Random springs in a harmonic simple cubic lattice: the zero-point energy

Atoms of mass 1 on an infinite simple cubic lattice move in three dimensions. A spring along the unit vector d costs ½K(d·(x_i − x_j))², with K = 3 to first neighbours (3 springs per atom) and K = 1 to second neighbours (6 springs per atom). Independently, with probability 1/2, each spring has its stiffness multiplied by 4.
Bound the quantum ground-state energy per atom, e, with ħ = 1.

Bounds and ranges, including those in percent, are rounded outwards (lower ends down, upper ends up). Gaps and other percentages come from the printed bounds.

Let ξ = 1 or 4 be the factor on a spring's stiffness, so that ξ_k = ⟨ξᵏ⟩ = 5/2, 17/2, 65/2, 257/2. With D the force-constant matrix in mass-weighted coordinates, e = ½ tr √D per atom. This is 4.5862 to 4.5871 if every ξ = 1, and 9.1725 to 9.1742 if every ξ = 4. It is jointly concave in the ξ's and, as a trace norm, jointly convex in their square roots. By Jensen's inequality, the uniform crystal with ξ = 5/2 gives e ≤ 7.253, and that with ξ = 9/4 = ⟨√ξ⟩² gives e ≥ 6.879. The latter is also the energy of two pure domains, up to rounding.

At most μ₀ = 3 modes per atom can have ω > 0. The moments μ_k = tr Dᵏ per atom are sums over closed walks on the springs. Staying on one has the weight K(1/m_i + 1/m_j), and stepping to another at the same atom ±K/m times the cosine of their angle. Using one spring j times brings a factor ξ_j:
μ₁ = 30ξ₁ = 75
μ₂ = 132ξ₂ + 234ξ₁² = 5169/2
μ₃ = 696ξ₃ + 2916ξ₁ξ₂ + 1374ξ₁³ = 424215/4
μ₄ = 3984ξ₄ + 19872ξ₁ξ₃ + 8352ξ₂² + 34392ξ₁²ξ₂ + 5979ξ₁⁴ = 76649691/16

Now 2e sums ω over the modes, and μ_k sums ω²ᵏ. By Hölder's inequality, e ≤ ½√(μ₀μ₁) ≤ 7.500 and e ≥ ½√(μ₁³/μ₂) ≥ 6.388. Polynomials that are nonnegative for ω ≥ 0 and have no odd power beyond ω, summed over the modes, do better:
(ω − 4)²(ω − 7)²(ω² + 22ω + 149) = ω⁶ − 158ω⁴ + 13605ω² − 74536ω + 116816 ≥ 0, so 149072e ≤ 116816μ₀ + 13605μ₁ − 158μ₂ + μ₃, or e ≤ 7.168.
ω(ω − 4)²(ω − 7)²(149ω³ + 3278ω² + 25589ω + 74536) = 149ω⁸ − 20154ω⁶ + 987029ω⁴ − 25852400ω² + 58436224ω ≥ 0, so 116872448e ≥ 25852400μ₁ − 987029μ₂ + 20154μ₃ − 149μ₄, or e ≥ 6.943.

Such polynomials with n double roots need the moments up to μ_2n, and the best roots are Gauss nodes. The moments are exact, from an expansion in the fluctuations of ξ with the listed number of terms.
n | μ_2n/μ_(2n−1) | terms | e ≥ | e ≤ | gap/upper bound | seconds from n − 1 to n
2 | 45.2 | 5208 | 6.954 | 7.162 | 2.9% | 0.01
3 | 49.7 | 156084 | 7.064 | 7.129 | 0.91% | 0.4
In all, 7.064 ≤ e ≤ 7.129.

The random mixture lies 2.6% to 3.7% above two pure domains. At other probabilities, with n = 3:
probability | μ₁ | μ₂ | e ≥ | e ≤ | excess over domains
0.1 | 39 | 725.46 | 5.077 | 5.150 | 0.6% to 2.1%
0.25 | 52.5 | 1343.625 | 5.856 | 5.934 | 2.1% to 3.6%
0.75 | 97.5 | 4088.625 | 8.153 | 8.206 | 1.5% to 2.3%
0.9 | 111 | 5117.46 | 8.756 | 8.803 | 0.4% to 1.1%